Raising a lower bound with T1 and T2 operators, a few at a time: 5 electrons in 6 orbitals of the radical O[N][AlH2] with its Al–H6 bond stretched to 1.80 Å

The radical AlH₃NO (SMILES O[N][AlH2]), with its Al–H6 bond stretched from 1.54 to 1.80 Å. Bond lengths in Å: N–Al 1.76; Al–H5 1.54. We keep 5 electrons in 6 localized ROHF/cc-pVDZ orbitals of the doublet, and freeze the other 26. Filled in the mean field: 1 = σ(N–Al), 2 = σ(Al–H5). Half filled: 3 = p(N). Empty: 4 = p(Al), 5 = σ*(N–Al), 6 = σ*(Al–H5).

Let a_p and b_p remove an up and a down electron from orbital p, and E_pq = a_p†a_q + b_p†b_q. Then H = Σ h_pq E_pq + ½ Σ (pq|rs) (E_pq E_rs − δ_qr E_ps) is defined by these rounded integrals, with h_pq = h_qp and (pq|rs) = (qp|rs) = (rs|pq). Any others are set to zero. That can drop small repulsion integrals. With that and the rounding, this H is only a model of the active space. Energies are in millihartree.
h11 = −2595, h22 = −1695, h33 = −1859, h44 = −1271, h55 = −1290, h66 = −1159, h12 = −38, h15 = −195, h16 = 22, h25 = 72, h26 = 22, h34 = 118, h56 = 159
(11|11) = 714, (11|22) = 224, (11|33) = 570, (11|44) = 304, (11|55) = 417, (11|66) = 270, (22|22) = 557, (22|33) = 194, (22|44) = 277, (22|55) = 268, (22|66) = 458, (33|33) = 555, (33|44) = 277, (33|55) = 346, (33|66) = 234, (44|44) = 306, (44|55) = 286, (44|66) = 280, (55|55) = 333, (55|66) = 281, (66|66) = 420
(12|12) = 2, (13|13) = 98, (14|14) = 10, (15|15) = 71, (16|16) = 9, (24|24) = 21, (25|25) = 17, (26|26) = 105, (34|34) = 43, (35|35) = 18, (36|36) = 3, (45|45) = 23, (46|46) = 25, (56|56) = 27
(11|12) = 4, (11|15) = 133, (11|16) = −29, (11|25) = −30, (11|26) = 29, (11|34) = −88, (11|56) = −42, (22|12) = −8, (22|15) = −17, (22|16) = 18, (22|25) = 6, (22|26) = −101, (22|34) = 21, (22|56) = −11, (33|15) = 100, (33|16) = −21, (33|25) = −23, (33|26) = 23, (33|34) = −97, (33|56) = −30, (44|12) = 3, (44|15) = 3, (44|25) = −6, (44|26) = 26, (44|34) = 7, (44|56) = −9, (55|12) = 4, (55|15) = 36, (55|16) = −7, (55|25) = −11, (55|26) = 24, (55|34) = −18, (55|56) = −17, (66|12) = −4, (66|15) = −6, (66|16) = 12, (66|25) = −3, (66|26) = −77, (66|34) = 12, (66|56) = −13
(12|15) = −3, (12|25) = −3, (12|26) = 8, (12|34) = 2, (12|56) = −3, (13|14) = −20, (13|24) = 8, (13|35) = 16, (13|36) = −3, (13|45) = −29, (13|46) = 10, (14|23) = 2, (14|24) = 3, (14|35) = −12, (14|36) = 2, (14|46) = 3, (15|16) = −14, (15|26) = −2, (15|34) = −43, (15|56) = −6, (16|25) = −2, (16|26) = −4, (16|34) = 8, (16|56) = −2, (23|24) = 4, (23|35) = −2, (23|45) = −3, (23|46) = 4, (24|35) = −5, (24|36) = 4, (24|45) = −8, (24|46) = 21, (25|26) = −5, (25|34) = 2, (25|56) = 16, (26|34) = 3, (26|56) = −6, (34|56) = 4, (35|36) = −3, (35|45) = 5, (35|46) = −6, (36|45) = −2, (36|46) = 5, (45|46) = −10

E₀ is the lowest energy of this finite-basis H for 5 electrons with total spin 1/2. ⟨H⟩ is linear in the moments γ_pq = ⟨E_pq⟩ and Γ(pq|rs) = ⟨E_pq E_rs⟩ − δ_qr γ_ps, the spin-free one- and two-electron reduced density matrices (RDMs). As H is real, we can take the state to be real, with γ_pq = γ_qp and Γ(pq|rs) = Γ(rs|pq) = Γ(qp|sr). Minimizing ⟨H⟩ over all values of the moments that meet a chosen set of necessary conditions is a semidefinite program, and gives a lower bound (the variational 2-RDM method, or bootstrap).

Our operators are the excitations E_pq, the triplet excitations M_pq = √6 b_p†a_q, the singlet pairs S_pq = b_q a_p + b_p a_q, the triplet pairs T_pq = √6 a_q a_p, the hole pairs S† and T†, and c_p = √2 a_p and c†. The square roots only clear fractions. Averaging a state over all directions of its spin leaves γ and Γ unchanged, so we always do so, for trial states too. Then γ and Γ determine the averages of our operators' products, through ⟨a_p†a_q⟩ = γ_pq/2, ⟨a_p†b_r†b_s a_q⟩ = [2Γ(pq|rs) + Γ(ps|rq)]/6 and ⟨a_p†a_r†a_s a_q⟩ = [Γ(pq|rs) − Γ(ps|rq)]/6, and the same with a and b exchanged.

The N-representability conditions that we impose are:
- Sum rules, two for the number of electrons and one for the total spin: Σ γ_pp = 5, Σ_r Γ(pq|rr) = 4γ_pq and Σ Γ(pq|qp) = −4.
- The square O†O has ⟨O†O⟩ ≥ 0 for every real combination O of the operators in a chosen basis, so that their moment matrix ⟨A†B⟩ is positive semidefinite. It has a block for each type of operator, and the constant 1 counts as type E. Complete blocks give the P (S, T), Q (S†, T†) and G (E, M) conditions.

For a cubic operator O, the three-body terms cancel in the anticommutator {O†, O} = O†O + OO†, which we take as its square. So ⟨{O†, O}⟩ ≥ 0 is one more condition on the same moments (Erdahl). Cubic operators in the basis get blocks of their own, with entries ⟨{A†, B}⟩. The blocks Ec and Ma hold the products E_pq c_r (spin 1/2) and M_pq a_r (spin 3/2), and if complete they give the T2 condition. Sc and Ta hold S_pq c_r (spin 1/2) and T_pq a_r (spin 3/2), and give T1. Not all are independent, as S_pq c_r + S_qr c_p + S_rp c_q = 0. As in the T2′ condition, block Ec can also take linear operators L′ and L″, through ⟨(O + L′)†(O + L′) + (O + L″)(O + L″)†⟩ ≥ 0. We still write this as ⟨{O†, O}⟩, counting L′ and L″ among O's terms and marking them, as in c1′ and c1″.

This H is small enough to diagonalize, so we do that first. To make a trial state, we take the main kets of the exact lowest state, and optimize and round their amplitudes. This trial state, which we don't normalize, gives an upper bound. In its kets, pq creates the singlet pair a_p†b_q† + a_q†b_p†, pp creates a_p†b_p†, and a lone p creates a_p†.
ψ = 500|11 22 3⟩ − 44|11 66 3⟩ − 18|22 55 3⟩ + 12|15 22 4⟩ + 11|11 22 4⟩ − 9|11 44 3⟩ − 9|22 33 4⟩ + 7|22 35 1⟩ + 6|11 24 5⟩ − 5|11 55 3⟩ − 5|22 45 1⟩ + 5|24 33 1⟩ − 4|11 24 6⟩ + 4|11 56 3⟩ + 4|22 56 3⟩ + 3|11 23 5⟩ − 3|13 22 5⟩ − 3|16 22 4⟩ − 3|22 44 3⟩ + 3|22 55 4⟩ − 2|11 26 4⟩ + 2|11 33 4⟩ + 2|11 45 2⟩ − 2|11 66 4⟩ − 2|12 66 3⟩ + 2|13 22 6⟩ + 2|14 33 2⟩ − 2|22 66 3⟩ + 2|55 66 3⟩ + |11 56 4⟩ + |12 44 3⟩ − |15 66 4⟩ − |22 56 4⟩ − |33 46 1⟩ − |35 66 1⟩
Its energy is U ≈ −6862.389, and its correlation energy, counted from its first ket, is 16.4. The orbitals hold 1.99, 1.98, 1.00, 0.00, 0.01 and 0.02 electrons. By the gap we mean U minus the lower bound, and by a gain or loss a rise or fall of the lower bound. We also use E₀ to judge our progress and decide when to stop.

We start with every linear and quadratic operator in the basis. The bound is then −6866.69.

At each step we look for single operators or small groups that would rule out the current minimizer, and shortlist them, mainly by cheap estimates that use ψ. We try each candidate by solving again, and keep the one that raises the bound most per operator. Those that we show or work through are picked afterwards: the winner, and a sample that favours large gains and violations. Choices are made before rounding, and ties or very near ties are broken arbitrarily. Gains, losses and computed bounds follow from the rounded gaps, so a very small gain or loss shows as zero. Moments, matrix entries, weights and other diagnostics are each rounded from unrounded values, so they can disagree in the last digits, or show as zero when small. Numbers are computed in floating point unless they are called proved. Proved bounds are rounded outwards, and the windows between them come from the printed numbers, as do percentages. By the minimizer we mean the optimal moments, taken near their analytic centre if they aren't unique.

The dual solution is a certificate: it writes ⟨H⟩ as the bound plus nonnegative terms, such as weighted squares. A term's slack is its value in ψ, so the slacks add up to the gap and show where the bound, or ψ, falls short. In a tight certificate, an operator's square can therefore have a large weight only if the operator nearly annihilates ψ. A certificate's split into squares isn't unique, so squares that we quote in different places can come from different splits. If a square averages to −v at the minimizer, forcing it up to zero should raise the bound by about kv²/2, where k is its stiffness. A new operator often gains more than that, since it allows other squares too. One extra solve gives the stiffness of every square: 1/k = gᵀ(∇²Φ)⁻¹g, where g is the gradient of that average with respect to the independent moments, and Φ = −μ Σ log det is the interior-point solver's barrier, summed over the blocks and scalar inequalities, at the central path's point with μ = gap/200.

Step 1. The gap is 4.30. We try 26 candidates, and show 8.
Terms with most slack, taking at most one from each block: the square of E22 + 0.91 E66 + 0.52 E44 − 1.56 + … with weight 196 has 0.7; the square of M11 + 0.92 M55 − 0.38 M15 − 0.31 M65 + … with weight 46 has 0.42; the square of S13† − 0.63 S14† − 0.09 S23† + 0.06 S35† + … with weight 92 has 0.37.
(a) The minimizer has Γ(36|63) = −0.012 (−0.008 in ψ; coefficient 3 in ⟨H⟩, counting every term with this moment). For A = E36c2,
⟨{A†, A}⟩ = 2γ33 − Γ(22|33) + Γ(22|66) + 2Γ(36|63) = −0.0044
So O = A has ⟨{O†, O}⟩ = −0.0044, against 0.0019 in ψ.
Adding E36c2 would give the enlarged matrix the lowest eigenvalue −0.0044, whose eigenvector's square has stiffness 1400, which suggests a gain of 0.01. It gains 0.02.
(b) The minimizer has Γ(11|33) = 1.981 (1.990 in ψ). For A = S33c1 and B = S34c5,
⟨{A†, A}⟩ = 8 − 4γ11 − 8γ33 + 4Γ(11|33) + 4Γ(33|33) = −0.007
⟨{A†, B}⟩ = 2Γ(15|34) = 0.15, ⟨{B†, B}⟩ = 4 − 2γ33 − 2γ44 − 2γ55 + 2Γ(33|44) + Γ(33|55) + 2Γ(34|43) + Γ(44|55) = 2.00
So O = A − 0.1B has ⟨{O†, O}⟩ = −0.017, against 0.0056 in ψ.
Adding S33c1 and S34c5 would give eigenvalue −0.018 and stiffness 1400, so we expect 0.23. They gain 0.22, and separately they gain 0.04 and 0.00.
(c) The minimizer has γ55 = 0.0093 (0.0059 in ψ) and Γ(11|33) = 1.981 (1.990 in ψ). For A = T13a5,
⟨{A†, A}⟩ = 6 − 3γ11 − 3γ33 − 3γ55 + Γ(11|33) + Γ(11|55) − Γ(13|31) − Γ(15|51) + Γ(33|55) − Γ(35|53) = −0.008
So O = A has ⟨{O†, O}⟩ = −0.0080, against 0.0015 in ψ.
Adding T13a5 would give eigenvalue −0.0077 and stiffness 6900, so we expect 0.20. It gains 0.24.
Gains from other candidates: E32c6 → 0.05; E32c6 and E36c2 → 0.11; M53a4 → 0.00; S14c5 → 0.01; S23c6 → 0.05.
We keep T13a5, which takes three electrons from σ(N–Al), p(N) and σ*(N–Al).

Step 2. The gap is 4.06. We try 41 candidates, and show 5.
Slack in each block or other part of the certificate, leaving out any that rounds to zero: E 1.65, M 0.93, S 0.49, S† 0.69, T 0.19, T† 0.02, Ta 0.09.
Gains from some candidates: S11c5, S33c1 and S34c5 → 0.24; S14c5 → 0.03; S33c1 and S34c5 → 0.19; S36c2 → 0.00; T14a5 → 0.04.
A larger group can help where its members can't. So when progress is slow, we may also add many of a block's operators at once, and repeatedly drop those that the certificate needs least. Of the groups along the way that are small enough for one step (never over 14) and keep over 15% of the gain that the pruning starts with, we take the one that gains most per operator. Blocks that are hardly violated or lack fewer than four operators are left out. A dash means that the operators added gain too little to be worth pruning, or that pruning left no such group. In blocks Ec, Ma and Sc the pruning starts from only 64 of the missing operators.
block | lowest eigenvalue if complete | missing operators | gain from all | group left by pruning | its gain | per operator
Ec | −0.027 | 228 | 3.90 | E15c1, E22c5, E33c5, E43c1, E51c1, E66c5, c5′ | 0.40 | 0.057
Ma | −0.012 | 90 | 1.81 | M11a5, M11a6, M31a3, M41a3 | 0.29 | 0.073
Sc | −0.030 | 90 | 2.88 | S11c5, S13c4, S22c5, S33c1, S33c5, S34c1, S44c5, S66c5 | 0.48 | 0.060
Ta | −0.0048 | 19 | 0.24 | – | – | –
We keep S33c1 and S34c5.

Step 3. The gap is 3.87. We try 30 candidates, and show 10.
(a) The minimizer has Γ(11|34) = 0.071 (0.044 in ψ; coefficient −176 in ⟨H⟩). For A = S33c1, B = S34c1 and C = S34c5,
⟨{A†, A}⟩ = 8 − 4γ11 − 8γ33 + 4Γ(11|33) + 4Γ(33|33) = 0.010
⟨{A†, B}⟩ = −4γ34 + 2Γ(11|34) + 4Γ(33|34) = 0.0128, ⟨{B†, B}⟩ = 4 − 2γ11 − 2γ33 − 2γ44 + Γ(11|33) + Γ(11|44) + 2Γ(33|44) + 2Γ(34|43) = 0.009
⟨{A†, C}⟩ = 2Γ(15|34) = 0.145, ⟨{B†, C}⟩ = −2γ15 + Γ(15|33) + Γ(15|44) = 0.009, ⟨{C†, C}⟩ = 4 − 2γ33 − 2γ44 − 2γ55 + 2Γ(33|44) + Γ(33|55) + 2Γ(34|43) + Γ(44|55) = 2.00
So O = A − 0.7B − 0.1C has ⟨{O†, O}⟩ = −0.011, against 0.0063 in ψ.
Adding S34c1 would give eigenvalue −0.0085 and stiffness 3700, so we expect 0.13. It gains 0.17.
(b) The minimizer has Γ(14|41) = −0.0057 (−0.0033 in ψ; coefficient 10 in ⟨H⟩) and Γ(44|44) = 0.005 (0.001 in ψ). For A = M11a5 and B = M44a5,
⟨{A†, A}⟩ = 3γ11 − 3Γ(11|11) − Γ(11|55) − 2Γ(15|51) = 0.0000
⟨{A†, B}⟩ = −Γ(11|44) − 2Γ(14|41) = 0.0041, ⟨{B†, B}⟩ = 3γ44 − 3Γ(44|44) − Γ(44|55) − 2Γ(45|54) = 0.007
So O = A − 0.5B has ⟨{O†, O}⟩ = −0.0024, against 0.0043 in ψ.
Adding M11a5 and M44a5 would give eigenvalue −0.0019 and stiffness 6700, so we expect 0.01. They gain 0.02, though neither helps alone.
Gains from other candidates: S11c5 → 0.05; S13c4 → 0.15; S14c3 → 0.12; S16c5 → 0.01; S33c2 → 0.01; S55c1 → 0.03; T12a3 → 0.04; T14a5 → 0.04.
We keep S34c1, which takes three electrons from σ(N–Al), p(N) and p(Al). Since S34c1 takes an electron from the nearly empty p(Al), and its adjoint puts an electron into the nearly full σ(N–Al), both nearly annihilate ψ, and its square averages to only 0.0064 there. The new certificate has S34c1 in the square of S33c1 − 0.5 S34c1 − 0.07 S34c5, with weight 33, and its cross terms with S34c1 supply −65 of the coefficient −176 of Γ(11|34) in ⟨H⟩.

Step 4. The gap is 3.70. We try 49 candidates, and show 4.
Gains from some candidates: S11c5 and S12c5 → 0.13; S34c6 → 0.05; S46c3 → 0.03; T14a5 → 0.06.
We again add many operators at once and prune them. In blocks Ec, Ma and Sc the pruning starts from only 64 of the missing operators.
block | lowest eigenvalue if complete | missing operators | gain from all | group left by pruning | its gain | per operator
Ec | −0.027 | 228 | 3.54 | E15c1, E22c5, E22c6, E33c5, E43c1, E51c1, c5′, c5″, c6″ | 0.17 | 0.019
Ma | −0.014 | 90 | 1.85 | M11a5, M12a6, M21a5, M21a6, M22a6, M31a3, M41a3, M55a6, M61a2 | 0.35 | 0.039
Sc | −0.021 | 87 | 2.52 | S11c5, S14c5, S22c4, S22c5, S33c2, S33c5, S44c5, S66c4, S66c5 | 0.50 | 0.056
Ta | −0.0055 | 19 | 0.26 | T13a6, T14a5, T14a6 | 0.12 | 0.040
We keep S11c5 and S12c5.

Step 5. The gap is 3.57. We try 48 candidates, and show 10.
The minimizer has Γ(36|63) = −0.0087 (−0.0079 in ψ; coefficient 3 in ⟨H⟩). For A = E36c2,
⟨{A†, A}⟩ = 2γ33 − Γ(22|33) + Γ(22|66) + 2Γ(36|63) = −0.0016
So O = A has ⟨{O†, O}⟩ = −0.0016, against 0.0019 in ψ.
Adding E36c2 would give eigenvalue −0.0016 and stiffness 1100, so we expect less than 0.01. It gains 0.00.
Other candidates:
add | lowest eigenvector of the enlarged matrix | eigenvalue −v | eigenvector's square in ψ | k | kv²/2 | gain
S15c2, S22c5, S33c5 | 0.8 S11c5 + 0.3 S15c2 + 0.3 S34c1 + 0.2 S33c1 + … | −0.0057 | 0.0037 | 6600 | 0.11 | 0.18
S22c4, S66c4 | S22c4 + 0.09 S66c4 | −0.0062 | 0.013 | 750 | 0.01 | 0.01
S22c5, S33c2, S33c5 | 0.8 S11c5 + 0.3 S33c1 + 0.3 S34c1 + 0.3 S33c5 + … | −0.0057 | 0.0041 | 5600 | 0.09 | 0.18
S35c4 | 0.9 S33c1 + 0.3 S11c5 − 0.2 S12c5 − 0.05 S35c4 + … | −0.0023 | 0.0037 | 5200 | 0.01 | 0.04
S45c3 | 0.9 S33c1 + 0.3 S11c5 − 0.2 S12c5 + 0.05 S45c3 + … | −0.0024 | 0.0038 | 5100 | 0.01 | 0.04
S46c3 | 0.9 S33c1 − 0.3 S34c1 − 0.3 S12c5 − 0.021 S46c3 + … | −0.00080 | 0.0024 | 23000 | 0.01 | 0.02
S55c1 | 0.7 S55c1 + 0.6 S34c1 − 0.3 S33c1 + 0.3 S11c5 + … | −0.0025 | 0.0024 | 4700 | 0.01 | 0.03
T14a5 | 0.8 T13a5 − 0.6 T14a5 | −0.0031 | 0.0013 | 7600 | 0.04 | 0.05
T45a6 | T13a5 + 0.007 T45a6 | −0.00026 | 0.0016 | 83000 | <0.01 | 0.00
We keep S15c2, S22c5 and S33c5. Since S22c5 takes an electron from the nearly empty σ*(N–Al), and its adjoint puts an electron into the nearly full σ(Al–H5), both nearly annihilate ψ, and its square averages to only 0.085 there. The new certificate has S22c5 in the square of S11c5 + 0.35 S15c2 + 0.33 S34c1 − 0.17 S22c5 − 0.07 S34c5 + …, with weight 41, and its cross terms with S22c5 supply 4.1 of the coefficient 8 of Γ(23|24) in ⟨H⟩.

Step 6. The gap is 3.39. We try 29 candidates, and show 9.
(a) The minimizer has γ55 = 0.0091 (0.0059 in ψ) and Γ(22|55) = 0.007 (0.011 in ψ). For A = S22c5, B = S11c5, C = S66c5 and D = S34c5,
⟨{A†, A}⟩ = 8 − 8γ22 − 4γ55 + 4Γ(22|22) + 4Γ(22|55) = 0.0695
⟨{A†, B}⟩ = 4Γ(12|12) = 0.0091, ⟨{B†, B}⟩ = 8 − 8γ11 − 4γ55 + 4Γ(11|11) + 4Γ(11|55) = 0.0129
⟨{A†, C}⟩ = 4Γ(26|26) = −0.723, ⟨{B†, C}⟩ = 4Γ(16|16) = −0.002, ⟨{C†, C}⟩ = 8 − 4γ55 − 8γ66 + 4Γ(55|66) + 4Γ(66|66) = 7.91
⟨{A†, D}⟩ = 4Γ(23|24) = −0.017, ⟨{B†, D}⟩ = 4Γ(13|14) = 0.127, ⟨{C†, D}⟩ = 4Γ(36|46) = 0.00, ⟨{D†, D}⟩ = 4 − 2γ33 − 2γ44 − 2γ55 + 2Γ(33|44) + Γ(33|55) + 2Γ(34|43) + Γ(44|55) = 1.99
So O = A − 0.9B + 0.1C + 0.07D has ⟨{O†, O}⟩ = −0.010, against 0.022 in ψ.
Adding S66c5 would give eigenvalue −0.0075 and stiffness 1800, so we expect 0.05. It gains 0.15.
(b) For A = M11a5,
⟨{A†, A}⟩ = 3γ11 − 3Γ(11|11) − Γ(11|55) − 2Γ(15|51) = −0.0009
So O = A has ⟨{O†, O}⟩ = −0.00090, against 0.0039 in ψ.
Adding M11a5 would give eigenvalue −0.00094 and stiffness 14000, so we expect 0.01. It gains 0.01.
(c) The minimizer has Γ(11|34) = 0.067 (0.044 in ψ; coefficient −176 in ⟨H⟩) and Γ(13|41) = −0.033 (−0.021 in ψ; coefficient −40 in ⟨H⟩). For A = T13a5 and B = T14a5,
⟨{A†, A}⟩ = 6 − 3γ11 − 3γ33 − 3γ55 + Γ(11|33) + Γ(11|55) − Γ(13|31) − Γ(15|51) + Γ(33|55) − Γ(35|53) = 0
⟨{A†, B}⟩ = −3γ34 + Γ(11|34) − Γ(13|41) + Γ(34|55) − Γ(35|54) = 0.0039, ⟨{B†, B}⟩ = 6 − 3γ11 − 3γ44 − 3γ55 + Γ(11|44) + Γ(11|55) − Γ(14|41) − Γ(15|51) + Γ(44|55) − Γ(45|54) = 0.000
So O = A − B has ⟨{O†, O}⟩ = −0.0078, against 0.0030 in ψ.
Adding T14a5 would give eigenvalue −0.0038 and stiffness 6600, so we expect 0.05. It gains 0.07.
Gains from other candidates: E32c6 → 0.01; S15c6 → 0.03; S22c6 → 0.02; S23c6 → 0.01; S33c2 → 0.03; T13a6, T14a5 and T14a6 → 0.15.
We keep S66c5, which takes three electrons from σ*(N–Al) and σ*(Al–H5). To see why S22c5 and S66c5 go together, note that (S22c5)†|11 66 3⟩ = (S66c5)†|11 22 3⟩. These kets have amplitudes −44 and 500 in ψ, so they cancel in the adjoint of S22c5 + 0.088 S66c5. Its square averages to 0.024 in ψ, against 0.085 for S22c5 alone. The new certificate has S66c5 in the square of S11c5 − 0.4 S22c5 + 0.38 S34c1 − 0.03 S66c5 + …, with weight 44.

Step 7. The gap is 3.24. We try 48 candidates, and show 9.
The minimizer has Γ(44|66) = 0.006 (0.000 in ψ) and Γ(24|24) = −0.059 (−0.036 in ψ; coefficient 21 in ⟨H⟩). For A = M62a4, B = M42a6 and C = M24a6,
⟨{A†, A}⟩ = 3γ66 + Γ(22|44) − 2Γ(22|66) − Γ(24|42) − Γ(26|62) − 2Γ(44|66) − Γ(46|64) = 0.0449
⟨{A†, B}⟩ = −3Γ(46|46) = −0.0134, ⟨{B†, B}⟩ = 3γ44 − 2Γ(22|44) + Γ(22|66) − Γ(24|42) − Γ(26|62) − 2Γ(44|66) − Γ(46|64) = 0.008
⟨{A†, C}⟩ = 3Γ(26|26) = −0.537, ⟨{B†, C}⟩ = −3Γ(24|24) = 0.178, ⟨{C†, C}⟩ = 3γ22 − 2Γ(22|44) − 2Γ(22|66) − Γ(24|42) − Γ(26|62) + Γ(44|66) − Γ(46|64) = 5.94
So O = A − 0.4B + 0.1C has ⟨{O†, O}⟩ = −0.0053, against 0.0091 in ψ.
Adding M24a6, M42a6 and M62a4 would give eigenvalue −0.0045 and stiffness 2800, so we expect 0.03. They gain 0.04, though none of them helps alone.
Other candidates:
add | eigenvector | −v | in ψ | k | kv²/2 | gain
E32c6, E36c2 | 0.8 E32c6 − 0.6 E36c2 | −0.0037 | 0.0031 | 890 | 0.01 | 0.02
S23c4 | 0.7 S11c5 − 0.4 S23c4 + 0.4 S33c1 − 0.3 S22c5 + … | −0.0022 | 0.0065 | 6100 | 0.01 | 0.06
S23c6, S36c2 | 0.8 S23c6 − 0.6 S36c2 | −0.0067 | 0.0030 | 780 | 0.02 | 0.03
S25c6 | 0.7 S11c5 − 0.5 S25c6 − 0.4 S22c5 + 0.3 S15c2 + … | −0.0018 | 0.0031 | 17000 | 0.03 | 0.06
S44c5 | 0.6 S34c1 + 0.6 S11c5 − 0.4 S22c5 − 0.024 S44c5 + … | −0.0026 | 0.0041 | 7200 | 0.02 | 0.07
S45c3 | 0.9 S33c1 − 0.4 S12c5 + 0.2 S11c5 + 0.04 S45c3 + … | −0.0018 | 0.0030 | 4800 | 0.01 | 0.03
T12a3 | T13a5 − 0.023 T12a3 | −0.0016 | 0.0023 | 28000 | 0.04 | 0.06
T14a5 | 0.7 T14a5 − 0.7 T13a5 | −0.0039 | 0.0016 | 6700 | 0.05 | 0.06
We keep S44c5, which takes three electrons from p(Al) and σ*(N–Al).

Step 8. The gap is 3.17. We try 48 candidates, and show 9.
Terms with most slack: the square of M11 + 0.61 M55 − 0.28 M12 − 0.26 M65 + … with weight 41 has 0.31; the square of E15 − 0.67 E22 − 0.59 E66 + 0.8 + … with weight 165 has 0.30.
The minimizer has γ44 = 0.008 (0.004 in ψ) and Γ(14|41) = −0.0051 (−0.0033 in ψ; coefficient 10 in ⟨H⟩). For A = S14c3 and B = S34c5,
⟨{A†, A}⟩ = 4 − 2γ11 − 2γ33 − 2γ44 + Γ(11|33) + 2Γ(11|44) + 2Γ(14|41) + Γ(33|44) = 0.00087
⟨{A†, B}⟩ = γ15 + Γ(13|35) − Γ(14|45) − Γ(15|44) = −0.053, ⟨{B†, B}⟩ = 4 − 2γ33 − 2γ44 − 2γ55 + 2Γ(33|44) + Γ(33|55) + 2Γ(34|43) + Γ(44|55) = 2.00
So O = A + 0.03B has ⟨{O†, O}⟩ = −0.00051, against 0.0045 in ψ.
Adding S14c3 would give eigenvalue −0.0012 and stiffness 15000, so we expect 0.01. It gains 0.02.
Other candidates:
add | eigenvector | −v | in ψ | k | kv²/2 | gain
E32c6, E35c6, E42c6 | 0.9 E32c6 + 0.3 E42c6 − 0.07 E35c6 | −0.010 | 0.0064 | 910 | 0.05 | 0.02
M11a5, M11a6 | 0.9 M11a5 − 0.4 M11a6 | −0.0025 | 0.0039 | 23000 | 0.07 | 0.08
S11c6 | 0.6 S33c1 − 0.6 S34c1 − 0.4 S11c5 + 0.1 S11c6 + … | −0.00076 | 0.0018 | 37000 | 0.01 | 0.02
S23c6 | S23c6 | −0.0055 | 0.0020 | 790 | 0.01 | 0.01
S23c6, S36c2 | 0.9 S23c6 − 0.5 S36c2 | −0.0085 | 0.0029 | 750 | 0.03 | 0.03
S23c6, S36c2, S46c2 | 0.8 S23c6 − 0.5 S36c2 − 0.3 S46c2 | −0.010 | 0.0027 | 930 | 0.05 | 0.07
S25c6 | 0.7 S11c5 − 0.5 S25c6 − 0.4 S22c5 + 0.3 S15c2 + … | −0.0017 | 0.0031 | 20000 | 0.03 | 0.06
T14a5 | 0.8 T14a5 − 0.6 T13a5 | −0.0041 | 0.0017 | 6900 | 0.06 | 0.06
We keep S25c6, which takes three electrons from σ(Al–H5), σ*(N–Al) and σ*(Al–H5).

Step 9. The gap is 3.11. We try 48 candidates, and show 7.
(a) The minimizer has γ55 = 0.0089 (0.0059 in ψ). For A = S55c1, B = S56c1, C = S33c5 and D = S66c1,
⟨{A†, A}⟩ = 8 − 4γ11 − 8γ55 + 4Γ(11|55) + 4Γ(55|55) = 0.0009
⟨{A†, B}⟩ = −4γ56 + 2Γ(11|56) + 4Γ(55|56) = 0.0027, ⟨{B†, B}⟩ = 4 − 2γ11 − 2γ55 − 2γ66 + Γ(11|55) + Γ(11|66) + 2Γ(55|66) + 2Γ(56|65) = 0.003
⟨{A†, C}⟩ = −4Γ(13|53) = 0.008, ⟨{B†, C}⟩ = −2Γ(13|63) = −0.002, ⟨{C†, C}⟩ = 8 − 8γ33 − 4γ55 + 4Γ(33|33) + 4Γ(33|55) = 0.04
⟨{A†, D}⟩ = 4Γ(56|56) = 0.014, ⟨{B†, D}⟩ = −4γ56 + 2Γ(11|56) + 4Γ(56|66) = 0.000, ⟨{C†, D}⟩ = 0, ⟨{D†, D}⟩ = 8 − 4γ11 − 8γ66 + 4Γ(11|66) + 4Γ(66|66) = 0.08
So O = A − 0.4B − 0.2C − 0.2D has ⟨{O†, O}⟩ = −0.0051, against 0.0037 in ψ.
Adding S55c1, S56c1 and S66c1 would give eigenvalue −0.0062 and stiffness 4400, so we expect 0.08. They gain 0.10, and separately they gain 0.02, 0.01 and 0.01.
(b) The minimizer has Γ(23|35) = 0.05 (0.01 in ψ; coefficient −4 in ⟨H⟩). For A = E32c6, B = E36c2 and C = E35c6,
⟨{A†, A}⟩ = 2γ33 + Γ(22|66) + 2Γ(23|32) − Γ(33|66) = −0.003
⟨{A†, B}⟩ = −γ33 − Γ(23|32) + Γ(26|62) − Γ(36|63) = 0.004, ⟨{B†, B}⟩ = 2γ33 − Γ(22|33) + Γ(22|66) + 2Γ(36|63) = 0.001
⟨{A†, C}⟩ = 2Γ(23|35) + Γ(25|66) = 0.096, ⟨{B†, C}⟩ = −Γ(23|35) + Γ(26|65) = −0.05, ⟨{C†, C}⟩ = 2γ33 − Γ(33|66) + 2Γ(35|53) + Γ(55|66) = 1.97
So O = A − 0.6B − 0.1C has ⟨{O†, O}⟩ = −0.013, against 0.018 in ψ.
Adding E32c6, E35c6 and E36c2 would give eigenvalue −0.012 and stiffness 700, so we expect 0.05. They gain 0.05, and separately they gain 0.01, 0.00 and 0.00.
Gains from other candidates: M11a5 → 0.04; S23c4 → 0.06; S23c6 and S36c2 → 0.06; S33c2 → 0.05; T14a5 → 0.08.
We keep T14a5, which takes three electrons from σ(N–Al), p(Al) and σ*(N–Al). The new certificate has T14a5 in the square of T13a5 − 0.44 T14a5, with weight 43, and its cross terms with T14a5 supply 114 of the coefficient 236 of γ34 in ⟨H⟩.

Step 10. The gap is 3.03. We try 48 candidates, and show 8.
(a) For A = M21a5,
⟨{A†, A}⟩ = 3γ22 − 2Γ(11|22) + Γ(11|55) − Γ(12|21) − Γ(15|51) − 2Γ(22|55) − Γ(25|52) = −0.0049
So O = A has ⟨{O†, O}⟩ = −0.0049, against 0.0058 in ψ.
Adding M21a5 would give eigenvalue −0.0049 and stiffness 3400, so we expect 0.04. It gains 0.04.
(b) The minimizer has Γ(11|34) = 0.065 (0.044 in ψ; coefficient −176 in ⟨H⟩). For A = S33c1, B = S34c1, C = S34c5 and D = S34c6,
⟨{A†, A}⟩ = 8 − 4γ11 − 8γ33 + 4Γ(11|33) + 4Γ(33|33) = 0.0121
⟨{A†, B}⟩ = −4γ34 + 2Γ(11|34) + 4Γ(33|34) = 0.0045, ⟨{B†, B}⟩ = 4 − 2γ11 − 2γ33 − 2γ44 + Γ(11|33) + Γ(11|44) + 2Γ(33|44) + 2Γ(34|43) = 0.0086
⟨{A†, C}⟩ = 2Γ(15|34) = 0.136, ⟨{B†, C}⟩ = −2γ15 + Γ(15|33) + Γ(15|44) = 0.009, ⟨{C†, C}⟩ = 4 − 2γ33 − 2γ44 − 2γ55 + 2Γ(33|44) + Γ(33|55) + 2Γ(34|43) + Γ(44|55) = 2.00
⟨{A†, D}⟩ = 2Γ(16|34) = −0.080, ⟨{B†, D}⟩ = −2γ16 + Γ(16|33) + Γ(16|44) = −0.002, ⟨{C†, D}⟩ = −2γ56 + Γ(33|56) + Γ(44|56) = 0.00, ⟨{D†, D}⟩ = 4 − 2γ33 − 2γ44 − 2γ66 + 2Γ(33|44) + Γ(33|66) + 2Γ(34|43) + Γ(44|66) = 1.99
So O = A − 0.4B − 0.07C + 0.04D has ⟨{O†, O}⟩ = −0.0020, against 0.0029 in ψ.
Adding S34c6 would give eigenvalue −0.0024 and stiffness 12000, so we expect 0.03. It gains 0.07.
Gains from other candidates: E32c6 and E36c2 → 0.01; S14c3 → 0.02; S22c1, S56c1 and S66c1 → 0.07; S22c4 and S66c4 → 0.03; T12a3 → 0.05; T13a6 → 0.02.
We keep S34c6, which takes three electrons from p(N), p(Al) and σ*(Al–H5).

Step 11. The gap is 2.959. We try 49 candidates, and show 8.
(a) The minimizer has Γ(23|42) = −0.028 (−0.021 in ψ; coefficient 8 in ⟨H⟩) and Γ(23|35) = 0.040 (0.012 in ψ; coefficient −4 in ⟨H⟩). For A = E32c6, B = E42c6 and C = E35c6,
⟨{A†, A}⟩ = 2γ33 + Γ(22|66) + 2Γ(23|32) − Γ(33|66) = −0.004
⟨{A†, B}⟩ = 2γ34 + 2Γ(23|42) − Γ(34|66) = −0.001, ⟨{B†, B}⟩ = 2γ44 + Γ(22|66) + 2Γ(24|42) − Γ(44|66) = 0.010
⟨{A†, C}⟩ = 2Γ(23|35) + Γ(25|66) = 0.08, ⟨{B†, C}⟩ = 2Γ(24|35) = 0.11, ⟨{C†, C}⟩ = 2γ33 − Γ(33|66) + 2Γ(35|53) + Γ(55|66) = 1.97
So O = A + 0.4B − 0.06C has ⟨{O†, O}⟩ = −0.011, against 0.0056 in ψ.
Adding E32c6, E35c6 and E42c6 would give eigenvalue −0.0092 and stiffness 790, so we expect 0.033. They gain 0.022, and separately they gain 0.003, 0.000 and 0.000.
(b) For A = S23c6,
⟨{A†, A}⟩ = 4 − 2γ22 − 2γ33 − 2γ66 + 2Γ(22|33) + Γ(22|66) + 2Γ(23|32) + Γ(33|66) = −0.0064
So O = A has ⟨{O†, O}⟩ = −0.0064, against 0.0020 in ψ.
Adding S23c6 would give eigenvalue −0.0064 and stiffness 690, so we expect 0.014. It gains 0.010.
(c) The minimizer has γ44 = 0.0074 (0.0040 in ψ) and γ55 = 0.0085 (0.0059 in ψ). For A = T14a5 and B = T12a3,
⟨{A†, A}⟩ = 6 − 3γ11 − 3γ44 − 3γ55 + Γ(11|44) + Γ(11|55) − Γ(14|41) − Γ(15|51) + Γ(44|55) − Γ(45|54) = 0.0001
⟨{A†, B}⟩ = Γ(24|35) − Γ(25|34) = 0.085, ⟨{B†, B}⟩ = 6 − 3γ11 − 3γ22 − 3γ33 + Γ(11|22) + Γ(11|33) − Γ(12|21) − Γ(13|31) + Γ(22|33) − Γ(23|32) = 2.96
So O = A − 0.03B has ⟨{O†, O}⟩ = −0.0023, against 0.0042 in ψ.
Adding T12a3 would give eigenvalue −0.0033 and stiffness 9800, so we expect 0.053. It gains 0.050.
Gains from other candidates: M21a5 → 0.030; S23c4 → 0.044; S33c2 → 0.032; S55c1 → 0.024; T13a6 and T14a6 → 0.069.
We keep T12a3, which takes three electrons from σ(N–Al), σ(Al–H5) and p(N). The new certificate has T12a3 in the square of T14a5 + 0.86 T13a5 − 0.04 T12a3, with weight 16, and its cross terms with T12a3 supply −1.2 of the coefficient −4 of Γ(23|35) in ⟨H⟩.

Step 12. The gap is 2.909. We try 48 candidates, and show 5.
Slack by part: E 0.85, M 0.73, S 0.37, S† 0.26, T 0.20, T† 0.06, Sc 0.26, Ta 0.18.
Gains from some candidates: M21a5 and M22a5 → 0.040; S13c4 → 0.031; S33c2 → 0.045; S56c1 → 0.010; T15a6 → 0.004.
We again add many operators at once and prune them. In blocks Ec, Ma and Sc the pruning starts from only 64 of the missing operators.
block | lowest eigenvalue if complete | missing operators | gain from all | group left by pruning | its gain | per operator
Ec | −0.021 | 228 | 2.753 | E11c2, E22c2, E22c6, E26c2, E26c6, E44c2, E66c2, c2″ | 0.107 | 0.013
Ma | −0.014 | 90 | 1.320 | M11a5, M21a5, M31a3 | 0.215 | 0.072
Sc | −0.017 | 78 | 1.742 | S11c3, S13c5, S14c5, S22c3, S22c4, S23c6, S33c2, S35c1, S36c2, S55c1, S55c3, S55c4, S56c1, S66c4 | 0.580 | 0.041
Ta | −0.0053 | 17 | 0.182 | T13a6, T14a6, T15a6, T24a5 | 0.140 | 0.035
We keep M11a5, M21a5 and M31a3.

Step 13. The gap is 2.694. We try 48 candidates, and show 8.
(a) The minimizer has Γ(15|61) = −0.0004 (0.0014 in ψ; coefficient −28 in ⟨H⟩). For A = M11a5, B = M11a6 and C = M31a3,
⟨{A†, A}⟩ = 3γ11 − 3Γ(11|11) − Γ(11|55) − 2Γ(15|51) = 0.0022
⟨{A†, B}⟩ = −Γ(11|56) − 2Γ(15|61) = 0.0029, ⟨{B†, B}⟩ = 3γ11 − 3Γ(11|11) − Γ(11|66) − 2Γ(16|61) = 0.007
⟨{A†, C}⟩ = −2Γ(13|35) − Γ(15|33) = 0.080, ⟨{B†, C}⟩ = −2Γ(13|36) − Γ(16|33) = −0.042, ⟨{C†, C}⟩ = 3γ33 − Γ(11|33) − 2Γ(13|31) − 3Γ(33|33) = 2.98
So O = A − 0.5B − 0.03C has ⟨{O†, O}⟩ = −0.0023, against 0.0036 in ψ.
Adding M11a6 would give eigenvalue −0.0019 and stiffness 20000, so we expect 0.036. It gains 0.077.
(b) For A = M21a5, B = M21a6, C = M22a6 and D = M61a2,
⟨{A†, A}⟩ = 3γ22 − 2Γ(11|22) + Γ(11|55) − Γ(12|21) − Γ(15|51) − 2Γ(22|55) − Γ(25|52) = 0.0015
⟨{A†, B}⟩ = Γ(11|56) − Γ(15|61) − 2Γ(22|56) − Γ(25|62) = −0.0003, ⟨{B†, B}⟩ = 3γ22 − 2Γ(11|22) + Γ(11|66) − Γ(12|21) − Γ(16|61) − 2Γ(22|66) − Γ(26|62) = 0.0558
⟨{A†, C}⟩ = Γ(12|56) − Γ(16|52) = −0.0003, ⟨{B†, C}⟩ = −3Γ(12|22) + Γ(12|66) − Γ(16|62) = −0.0030, ⟨{C†, C}⟩ = 3γ22 − 3Γ(22|22) − Γ(22|66) − 2Γ(26|62) = 0.006
⟨{A†, D}⟩ = −3Γ(25|26) = −0.053, ⟨{B†, D}⟩ = −3Γ(26|26) = 0.536, ⟨{C†, D}⟩ = 3Γ(16|26) = 0.038, ⟨{D†, D}⟩ = 3γ66 + Γ(11|22) − 2Γ(11|66) − Γ(12|21) − Γ(16|61) − 2Γ(22|66) − Γ(26|62) = 5.93
So O = A − 0.9B − 0.7C + 0.1D has ⟨{O†, O}⟩ = −0.0063, against 0.015 in ψ.
Adding M21a6, M22a6 and M61a2 would give eigenvalue −0.0039 and stiffness 4200, so we expect 0.032. They gain 0.053, and separately they gain 0.005, 0.000 and 0.000.
Gains from other candidates: M11a2, M21a6 and M61a2 → 0.040; M41a3 → 0.040; S13c4 → 0.031; S22c4 and S66c4 → 0.029; S26c1 → 0.024; T13a6 and T14a6 → 0.063.
We keep M11a6, which takes two electrons from σ(N–Al) and σ*(Al–H5) and puts one into σ(N–Al). The new certificate has M11a6 in the square of M11a5 − 0.33 M21a5 − 0.26 M11a6 − 0.04 M31a3, with weight 66, and its cross terms with M11a6 supply −2.5 of the coefficient −6 of Γ(13|36) in ⟨H⟩.

Step 14. The gap is 2.617. We try 48 candidates, and show 13.
(a) The minimizer has Γ(11|12) = 0.0025 (0.0011 in ψ; coefficient 8 in ⟨H⟩). For A = M21a5, B = M11a5 and C = M41a3,
⟨{A†, A}⟩ = 3γ22 − 2Γ(11|22) + Γ(11|55) − Γ(12|21) − Γ(15|51) − 2Γ(22|55) − Γ(25|52) = 0.0019
⟨{A†, B}⟩ = 3γ12 − 3Γ(11|12) − 2Γ(12|55) − Γ(15|52) = −0.0014, ⟨{B†, B}⟩ = 3γ11 − 3Γ(11|11) − Γ(11|55) − 2Γ(15|51) = 0.0027
⟨{A†, C}⟩ = −2Γ(24|35) − Γ(25|34) = −0.075, ⟨{B†, C}⟩ = −2Γ(14|35) − Γ(15|34) = −0.060, ⟨{C†, C}⟩ = 3γ44 + Γ(11|33) − 2Γ(11|44) − Γ(13|31) − Γ(14|41) − 2Γ(33|44) − Γ(34|43) = 2.98
So O = A + 0.8B + 0.04C has ⟨{O†, O}⟩ = −0.0037, against 0.010 in ψ.
Adding M41a3 would give eigenvalue −0.0027 and stiffness 6900, so we expect 0.025. It gains 0.052.
(b) The minimizer has Γ(33|66) = 0.0135 (0.0157 in ψ) and Γ(36|63) = −0.0095 (−0.0079 in ψ; coefficient 3 in ⟨H⟩). For A = S36c2,
⟨{A†, A}⟩ = 4 − 2γ22 − 2γ33 − 2γ66 + Γ(22|33) + Γ(22|66) + 2Γ(33|66) + 2Γ(36|63) = −0.0022
So O = A has ⟨{O†, O}⟩ = −0.0022, against 0.0018 in ψ.
Adding S36c2 would give eigenvalue −0.0022 and stiffness 760, so we expect 0.002. It gains 0.002.
(c) The minimizer has Γ(36|63) = −0.0095 (−0.0079 in ψ; coefficient 3 in ⟨H⟩). For A = E36c2,
⟨{A†, A}⟩ = 2γ33 − Γ(22|33) + Γ(22|66) + 2Γ(36|63) = −0.0014
So O = A has ⟨{O†, O}⟩ = −0.0014, against 0.0019 in ψ.
Adding E36c2 would give eigenvalue −0.0014 and stiffness 750, so we expect 0.001. It gains 0.001.
Gains from other candidates: M24a6, M52a4 and M62a4 → 0.040; M24a6 and M62a4 → 0.031; M44a5 → 0.015; S11c2 → 0.018; S13c4 → 0.036; S22c4 and S66c4 → 0.038; S33c6 and S44c1 → 0.044; S55c1 → 0.015; S55c6 → 0.045; T13a6 and T14a6 → 0.048.
We keep M41a3, which takes two electrons from σ(N–Al) and p(N) and puts one into p(Al). The new certificate has M41a3 in the square of M11a5 − 0.28 M11a6 − 0.03 M31a3 + 0.02 M41a3 + …, with weight 54, and its cross terms with M41a3 supply −4.3 of the coefficient −24 of Γ(14|35) in ⟨H⟩.

Step 15. The gap is 2.565. We try 48 candidates, and show 8.
add | eigenvector | −v | in ψ | k | kv²/2 | gain
E36c2 | E36c2 | −0.0017 | 0.0019 | 780 | 0.001 | 0.001
M24a6, M62a4 | M62a4 + 0.09 M24a6 | −0.0031 | 0.0087 | 3300 | 0.016 | 0.023
S14c3 | 0.7 S14c3 + 0.5 S34c1 − 0.3 S33c1 + 0.3 S11c5 + … | −0.0012 | 0.0019 | 29000 | 0.021 | 0.034
S15c6 | 0.7 S11c5 + 0.3 S34c1 − 0.3 S33c1 + 0.3 S15c6 + … | −0.0010 | 0.0016 | 27000 | 0.014 | 0.025
S22c4, S66c4 | S22c4 + 0.09 S66c4 | −0.0058 | 0.013 | 1300 | 0.022 | 0.030
S55c6 | 0.9 S11c5 − 0.4 S25c6 − 0.2 S22c5 + 0.011 S55c6 + … | −0.00080 | 0.0023 | 49000 | 0.016 | 0.042
T13a6, T14a6 | 0.7 T14a5 − 0.6 T13a5 + 0.2 T13a6 − 0.2 T14a6 + … | −0.0021 | 0.0030 | 9200 | 0.020 | 0.032
T13a6, T14a6, T24a5 | 0.8 T14a5 − 0.4 T13a5 + 0.2 T13a6 − 0.2 T14a6 + … | −0.0031 | 0.0037 | 7400 | 0.036 | 0.049
We keep S55c6, which takes three electrons from σ*(N–Al) and σ*(Al–H5).

Step 16. The gap is 2.523. We try 48 candidates, and show 11.
(a) The minimizer has Γ(44|66) = 0.006 (0.000 in ψ). For A = E66c2, B = E44c2 and C = E26c6,
⟨{A†, A}⟩ = 2γ66 + 2Γ(66|66) = 0.0672
⟨{A†, B}⟩ = 2Γ(44|66) = 0.0110, ⟨{B†, B}⟩ = 2γ44 + 2Γ(44|44) = 0.021
⟨{A†, C}⟩ = −2Γ(26|26) = 0.3573, ⟨{B†, C}⟩ = 0, ⟨{C†, C}⟩ = γ22 − Γ(22|66) + Γ(66|66) = 1.996
So O = A − 0.5B − 0.18C has ⟨{O†, O}⟩ = −0.0025, against 0.0038 in ψ.
Adding E26c6, E44c2 and E66c2 would give eigenvalue −0.0019 and stiffness 5200, so we expect 0.009. They gain 0.013, though none of them helps alone.
(b) The minimizer has γ44 = 0.0069 (0.0040 in ψ). For A = S13c4, B = S34c1, C = S11c5 and D = S33c5,
⟨{A†, A}⟩ = 4 − 2γ11 − 2γ33 − 2γ44 + 2Γ(11|33) + Γ(11|44) + 2Γ(13|31) + Γ(33|44) = 0.00453
⟨{A†, B}⟩ = −2 + γ11 + γ33 + γ44 − Γ(11|33) − Γ(13|31) + Γ(14|41) − Γ(33|44) − Γ(34|43) = −0.00590, ⟨{B†, B}⟩ = 4 − 2γ11 − 2γ33 − 2γ44 + Γ(11|33) + Γ(11|44) + 2Γ(33|44) + 2Γ(34|43) = 0.0094
⟨{A†, C}⟩ = 2Γ(13|54) = 0.00295, ⟨{B†, C}⟩ = −2Γ(13|54) − 2Γ(14|53) = 0.00043, ⟨{C†, C}⟩ = 8 − 8γ11 − 4γ55 + 4Γ(11|11) + 4Γ(11|55) = 0.0094
⟨{A†, D}⟩ = 2Γ(13|45) = 0.0039, ⟨{B†, D}⟩ = 2Γ(15|43) = −0.0072, ⟨{C†, D}⟩ = 4Γ(13|13) = −0.0076, ⟨{D†, D}⟩ = 8 − 8γ33 − 4γ55 + 4Γ(33|33) + 4Γ(33|55) = 0.024
So O = A + 0.5B − 0.4C − 0.1D has ⟨{O†, O}⟩ = −0.00048, against 0.0042 in ψ.
Adding S13c4 would give eigenvalue −0.0019 and stiffness 13000, so we expect 0.023. It gains 0.036.
Gains from other candidates: E36c2 → 0.001; M22a5 → 0.021; M24a6 and M62a4 → 0.021; S14c2, S35c2 and S36c2 → 0.016; S14c2, S36c2 and S46c2 → 0.013; S14c3 → 0.036; S22c4 and S66c4 → 0.026; S44c1 → 0.028; T13a6, T14a6 and T24a5 → 0.050.
We keep S13c4, which takes three electrons from σ(N–Al), p(N) and p(Al). The new certificate has S13c4 in the square of S11c5 − 0.99 S13c4 − 0.84 S33c1 − 0.54 S22c5 + …, with weight 12, and its cross terms with S13c4 supply 40 of the coefficient 236 of γ34 in ⟨H⟩.

In tables, O combines the new operators, and perhaps some already in the basis, so that its square has a negative average at the minimizer.

Steps 17 to 20, showing only what we keep:
step | gap | add | O | ⟨{O†, O}⟩ | in ψ | gain
17 | 2.487 | M43a5 | M11a5 − 0.3 M11a6 + 0.3 M43a5 − 0.03 M31a3 + 0.02 M41a3 | −0.0010 | 0.0028 | 0.052
18 | 2.435 | S11c2 | S13c4 + 0.4 S11c5 − 0.3 S33c5 − 0.05 S34c5 + 0.02 S44c5 + 0.015 S11c2 | −0.00071 | 0.0065 | 0.045
19 | 2.390 | S35c4 | S13c4 − 0.3 S33c1 − 0.3 S33c5 + 0.04 S35c4 + 0.01 S11c2 + 0.01 S44c5 | −0.0019 | 0.0043 | 0.060
20 | 2.330 | S44c1 | S33c1 − 0.5 S34c1 + 0.4 S44c1 + 0.2 S15c2 − 0.07 S34c5 + 0.02 S34c6 | −0.0021 | 0.0033 | 0.035

At steps 13 and 16 we also tried adding many operators at once and pruning them, but got no better small group. With 26 operators added, the bound is −6864.684 and the gap is 2.295. We stop here, after trying two more steps and undoing them, because they gain little per operator. The first one's best candidate, S12c6, would gain only 0.029. Adding many operators at once and pruning them gives no better small group.

To judge what completing one block would gain, we can add up kv²/2 over the negative eigenvectors that it would have at the last minimizer:
block | lowest eigenvalue | Σ kv²/2 | gain
Ec | −0.019 | 6.5 | 2.140
Ma | −0.012 | 1.3 | 0.835
Sc | −0.015 | 0.75 | 1.136
Ta | −0.0043 | 0.046 | 0.082
Completing every cubic block would leave a gap of 0.145.

The sum-of-squares certificate for the conditions that we chose, rounded to rational numbers and verified in exact arithmetic, proves E₀ ≥ −6864.685. These are some of its main squares:
weight | operator | slack
349 | E15 − 0.34 E22 − 0.31 E66 + 0.83 + … | 0.12
82 | M26 + 0.19 M22 − 0.18 M66 + 0.11 M25 + … | 0.05
81 | M11a5 − 0.3 M11a6 + 0.2 M43a5 − 0.16 M21a5 + … | 0.20
75 | S11c5 − 0.37 S22c5 + 0.32 S15c2 − 0.31 S25c6 + … | 0.18
53 | S13c4 − 0.27 S33c5 + 0.25 S33c1 + 0.12 S25c6 + … | 0.22
28 | S33c1 − 0.4 S34c1 + 0.16 S15c2 − 0.11 S12c5 + … | 0.03
The sum E22 + E66 counts the electrons in σ(Al–H5) and σ*(Al–H5) together, and that number fluctuates much less than its parts: its variance is 0.0027 in ψ, against 0.033 for E22 alone.

With the trial state, we have proved −6864.685 ≤ E₀ ≤ −6862.389, a window of 2.296, or 14% of ψ's correlation energy. Our earlier diagonalization gave E₀ ≈ −6862.485, so the lower bound is off by 2.200 and the upper by 0.096.